The curvature of the energy in N for the Bose–Hubbard model on a pentagon

The bonds ⟨ij⟩ are 1–2, 1–5, 2–3, 3–4, 4–5. N bosons have H = −Σ t(bᵢ†bⱼ + bⱼ†bᵢ) + Σ U nᵢ(nᵢ − 1)/2. With E(N) the lowest eigenvalue, is G = E(N + 1) + E(N − 1) − 2E(N) positive?
  (a) N = 2; t = 3; U = −1
  (b) N = 2; t = 3; U = −2
  (c) N = 2; t = 3; U = 4

Bounds are rounded outwards (lower ones down, upper ones up). Percentages come from the rounded numbers as printed.

(a) Take N = 1. Use the symmetric wavefunction ψ of the N positions, labelled by the sites' occupations. A hop from a site with n bosons then carries a factor n. No off-diagonal element is positive, so by Perron–Frobenius some ground state is nonnegative and has every symmetry. Up to the site permutations (1 2 3 4 5) and (1 2)(3 5), the amplitudes (with their weights) are ψ₁ on 10000 (5). The weight w counts the configurations that share an amplitude, times N!/Π nᵢ!. H is symmetric for the squared norm Σ wψ², and ⟨H⟩ = Σ wψ(Hψ)/Σ wψ². On the amplitudes, H acts as
  (Hψ)₁ = −6ψ₁
So E(1) = −6.

Take N = 2. The amplitudes (with their weights) are ψ₁ on 20000 (5), ψ₂ on 11000 (10), ψ₃ on 10100 (10). Now
  (Hψ)₁ = −ψ₁ − 12ψ₂
  (Hψ)₂ = −6ψ₁ − 6ψ₃
  (Hψ)₃ = −6ψ₂ − 6ψ₃
For any positive ψ, the lowest level is a weighted average of the entry-by-entry ratios Hψ/ψ, as the overlap of ψ with that nonnegative ground state shows. So the least ratio is a lower bound (Barta), while ⟨H⟩ is an upper bound. ψ = (30, 28, 27) gives Hψ = (−366, −342, −330), with ratios of about −12.2, −12.21, −12.22. The least gives E(2) ≥ −110/9 ≥ −12.2223, and ⟨H⟩ = (−54900 − 95760 − 89100)/(4500 + 7840 + 7290) ≤ −12.2139.

Take N = 3. The amplitudes (with their weights) are ψ₁ on 30000 (5), ψ₂ on 21000 (30), ψ₃ on 20100 (30), ψ₄ on 11100 (30), ψ₅ on 11010 (30). Now
  (Hψ)₁ = −3ψ₁ − 18ψ₂
  (Hψ)₂ = −3ψ₁ − 7ψ₂ − 3ψ₃ − 6ψ₄
  (Hψ)₃ = −3ψ₂ − 4ψ₃ − 6ψ₄ − 6ψ₅
  (Hψ)₄ = −6ψ₂ − 6ψ₃ − 6ψ₅
  (Hψ)₅ = −6ψ₃ − 6ψ₄ − 6ψ₅
ψ = (35, 30, 28, 27, 26) gives Hψ = (−645, −561, −520, −504, −486), with ratios of about −18.43, −18.7, −18.57, −18.67, −18.69. The least gives E(3) ≥ −187/10 = −18.7, and ⟨H⟩ = (−112875 − 504900 − 436800 − 408240 − 379080)/(6125 + 27000 + 23520 + 21870 + 20280) ≤ −18.6436.

Hence G ≥ −18.7 − 6 − 2·(−12.2139) = −0.2722 and G ≤ −18.6436 − 6 − 2·(−12.2223) = −0.199, a range of 34% of the uncertified numerical value −0.216. So G < 0, and N = 2 minimizes E − μN at no chemical potential μ.

(b) Take N = 1. Up to the site permutations (1 2 3 4 5) and (1 2)(3 5), the amplitudes (with their weights) are ψ₁ on 10000 (5). Now
  (Hψ)₁ = −6ψ₁
So E(1) = −6.

Take N = 2. The amplitudes (with their weights) are ψ₁ on 20000 (5), ψ₂ on 11000 (10), ψ₃ on 10100 (10). Now
  (Hψ)₁ = −2ψ₁ − 12ψ₂
  (Hψ)₂ = −6ψ₁ − 6ψ₃
  (Hψ)₃ = −6ψ₂ − 6ψ₃
ψ = (31, 27, 25) gives Hψ = (−386, −336, −312), with ratios of about −12.45, −12.44, −12.48. The least gives E(2) ≥ −12.48, and ⟨H⟩ = (−59830 − 90720 − 78000)/(4805 + 7290 + 6250) ≤ −12.4584.

Take N = 3. The amplitudes (with their weights) are ψ₁ on 30000 (5), ψ₂ on 21000 (30), ψ₃ on 20100 (30), ψ₄ on 11100 (30), ψ₅ on 11010 (30). Now
  (Hψ)₁ = −6ψ₁ − 18ψ₂
  (Hψ)₂ = −3ψ₁ − 8ψ₂ − 3ψ₃ − 6ψ₄
  (Hψ)₃ = −3ψ₂ − 5ψ₃ − 6ψ₄ − 6ψ₅
  (Hψ)₄ = −6ψ₂ − 6ψ₃ − 6ψ₅
  (Hψ)₅ = −6ψ₃ − 6ψ₄ − 6ψ₅
ψ = (27, 20, 17, 16, 15) gives Hψ = (−522, −388, −331, −312, −288), with ratios of about −19.33, −19.4, −19.47, −19.5, −19.2. The least gives E(3) ≥ −39/2 = −19.5, and ⟨H⟩ = (−70470 − 232800 − 168810 − 149760 − 129600)/(3645 + 12000 + 8670 + 7680 + 6750) ≤ −19.3945.

Hence G ≥ −19.5 − 6 − 2·(−12.4584) = −0.5832 and G ≤ −19.3945 − 6 − 2·(−12.48) = −0.4345, a range of 31% of the numerical value −0.478. So G < 0, and N = 2 minimizes E − μN at no chemical potential μ.

(c) Take N = 1. Up to the site permutations (1 2 3 4 5) and (1 2)(3 5), the amplitudes (with their weights) are ψ₁ on 10000 (5). Now
  (Hψ)₁ = −6ψ₁
So E(1) = −6.

Take N = 2. The amplitudes (with their weights) are ψ₁ on 20000 (5), ψ₂ on 11000 (10), ψ₃ on 10100 (10). Now
  (Hψ)₁ = 4ψ₁ − 12ψ₂
  (Hψ)₂ = −6ψ₁ − 6ψ₃
  (Hψ)₃ = −6ψ₂ − 6ψ₃
ψ = (22, 28, 31) gives Hψ = (−248, −318, −354), with ratios of about −11.27, −11.36, −11.42. The least gives E(2) ≥ −354/31 ≥ −11.4194, and ⟨H⟩ = (−27280 − 89040 − 109740)/(2420 + 7840 + 9610) ≤ −11.3769.

Take N = 3. The amplitudes (with their weights) are ψ₁ on 30000 (5), ψ₂ on 21000 (30), ψ₃ on 20100 (30), ψ₄ on 11100 (30), ψ₅ on 11010 (30). Now
  (Hψ)₁ = 12ψ₁ − 18ψ₂
  (Hψ)₂ = −3ψ₁ − 2ψ₂ − 3ψ₃ − 6ψ₄
  (Hψ)₃ = −3ψ₂ + ψ₃ − 6ψ₄ − 6ψ₅
  (Hψ)₄ = −6ψ₂ − 6ψ₃ − 6ψ₅
  (Hψ)₅ = −6ψ₃ − 6ψ₄ − 6ψ₅
ψ = (14, 21, 25, 29, 32) gives Hψ = (−210, −333, −404, −468, −516), with ratios of about −15, −15.86, −16.16, −16.14, −16.125. The least gives E(3) ≥ −16.16, and ⟨H⟩ = (−14700 − 209790 − 303000 − 407160 − 495360)/(980 + 13230 + 18750 + 25230 + 30720) ≤ −16.0837.

Hence G ≥ −16.16 − 6 − 2·(−11.3769) = 0.5938 and G ≤ −16.0837 − 6 − 2·(−11.4194) = 0.7551, a range of 24% of the numerical value 0.669. So G > 0, and at any chemical potential μ strictly between −5.3769 and −4.7831, E − μN is lower at N = 2 than at 1 or 3.